Four spin-polarized fermions on Haldane's sphere at 2l = 16 with Gaussian repulsion in the n = 2 level

N = 4 spin-polarized fermions share the 17 orbitals of one Landau level on a sphere, a finite shell with l = 8. That is one flux quantum above the value 2l = 5 N − 5 of Laughlin's ν = 1/5 state. With n_m the number of pairs of angular momentum 2l − m (m odd), and Haldane's pseudopotentials V_m as coefficients,
H = 0.137 n₁ + 0.109 n₃ + 0.075 n₅ + 0.038 n₇ + 0.015 n₉ + 0.006 n₁₁ + 0.002 n₁₃ + 0.001 n₁₅.
These are the rounded values for exp(−r²/2) in the n = 2 Landau level, with r the chord in magnetic lengths ℓ and radius √6. There is no neutralizing background. Bound the ground-state energy E.

Bounds are rounded outwards (lower ones down, upper ones up), and the certificate's constant down. Gaps come from the printed numbers, and the shares of the excess are rounded to sum to 100%.

The 8 numbers n_m ≥ 0 sum to 6. Spread evenly over the pair states they give 0.4388, the mean energy of all 2,380 states. The occupations 11000000000000011 of the L_z orbitals give E ≤ 0.3099. An unrestricted determinant (60 ms) gives E ≤ 0.2970. The best vector in 104 occupation states (10 ms) gives E ≤ 0.2720. Gaps to the best upper bound are given as shares of the 0.1668 gained below that mean.

Minimizing ⟨H⟩ over mean n_m, under conditions that every state obeys, bounds E from below. The rank-k density multipole has the square G_k = 4 + 2 Σ R_k(m) n_m ≥ 0, where the 6j symbol in R_k(m) = 17(−1)^m{8 8 16−m; 8 8 k} makes it a polynomial in x = (16 − m)(17 − m)/144 − 1: R₁ = x, R₂ = (144 x² + x − 48)/95.
With G₁ alone, the minimum 0.2491 has n₁ = 30/23 and n₉ = 108/23, where R₁ ≈ 0.667, −0.611 and G₁ = 0. Dually, with rounded multipliers, every V_m ≥ 0.0733 + 0.0955 R₁, and Σ R_k n_m ≥ −2, so E ≥ 6·0.0733 − 2·0.0955 ≥ 0.2488.
With G₁, …, G₄ alone, the minimum 0.2497 has n₁ ≈ 1.03, n₇ ≈ 1.46 and n₉ ≈ 3.50, where R₄ ≈ −0.456, −0.039, −0.420 and G₁ = G₄ = 0. Dually, again with rounded multipliers, every V_m ≥ 0.0738 + 0.0955 R₁ + 0.0012 R₄, so E ≥ 6·0.0738 − 2·0.0967 ≥ 0.2494.
Each row gives the bound, and the multipole that its minimum violates most, both from unrounded n_m.
conditions | E ≥ | gap | worst multipole | time
G_k, k ≤ 1 | 0.2491 | 14% | G₄ = −1.1 | <1 ms
G_k, k ≤ 2 | 0.2491 | 14% | G₄ = −1.1 | <1 ms
G_k, k ≤ 3 | 0.2491 | 14% | G₄ = −1.1 | <1 ms
G_k, k ≤ 4 | 0.2497 | 13% | all ≥ 0 | <1 ms
Onsager's choice, subtracting the potential's own multipole expansion, gives 0.1715 (gap 60%).

A rounded certificate for the full linear program subtracts
0.0478 G₁ + 0.0006 G₄
from H, leaving the constant −0.19360 and pair energies ≥ 0.07381. So E ≥ 6·0.07381 − 0.19360 ≥ 0.2492. The best trial state's excess of 0.0228 over that sits, by unrounded values, in n₅ (43%), n₃ (23%), G₁ (17%), G₄ (8%) and n₁₃ (5%), with the other 4% in smaller terms. The unrounded certificate, which isn't printed, proves the stronger 0.2497.

For cubic O, O†O + OO† has no three-body part, so it constrains the n_m too. Its positivity for O = a†a†a† (T1: 19 blocks up to 3×3, 30 ms) leaves the bound as it is. Adding O = a†a†a (T2: 23 blocks up to 8×8, 70 ms) gives 0.2542 (gap 11%). In all, 0.2542 ≤ E ≤ 0.2720, with the lower bound from the run with T2, whose own certificate isn't printed.

The mean n_m at each optimum, and the structure factor from all the unrounded n_m (uncertified):
m | x | spread evenly | linear program | + T1, T2 | best trial
1 | 0.67 | 1.37 | 1.03 | 0.74 | 0.13
3 | 0.26 | 1.19 | 0 | 0.00 | 0.54
5 | −0.08 | 1.01 | 0 | 0.07 | 1.11
7 | −0.38 | 0.84 | 1.46 | 3.18 | 2.20
9 | −0.61 | 0.66 | 3.50 | 1.64 | 1.90
11 | −0.79 | 0.49 | 0 | 0.37 | 0.05
13 | −0.92 | 0.31 | 0 | 0.00 | 0.07
15 | −0.99 | 0.13 | 0 | 0.00 | 0.0003
G_k/4 for k = 1, …, 12, linear program: 0, 0.97, 1.82, 0, 0.78, 1.35, 0.42, 1.01, 1.25, 0.66, 1.15, 1.33.
+ T1, T2: 0.00, 0.70, 1.89, 0.38, 0.50, 1.32, 0.97, 0.67, 0.94, 1.27, 1.16, 0.74.
Best trial: 0.02, 0.39, 1.75, 0.76, 0.80, 1.28, 0.86, 0.89, 1.05, 0.83, 0.93, 0.84.

Adding ⟨H⟩ ≤ 0.272 and extremizing each quantity proves that every ground state has ⟨n₁⟩ ≤ 1.65, ⟨n₃⟩ ≤ 1.79, 3.74 ≤ ⟨G₃⟩ ≤ 7.85 and G₁ ≤ 0.405. As L(L + 1) = 72 G₁, its angular momentum is L ≤ 4, out of a possible 26.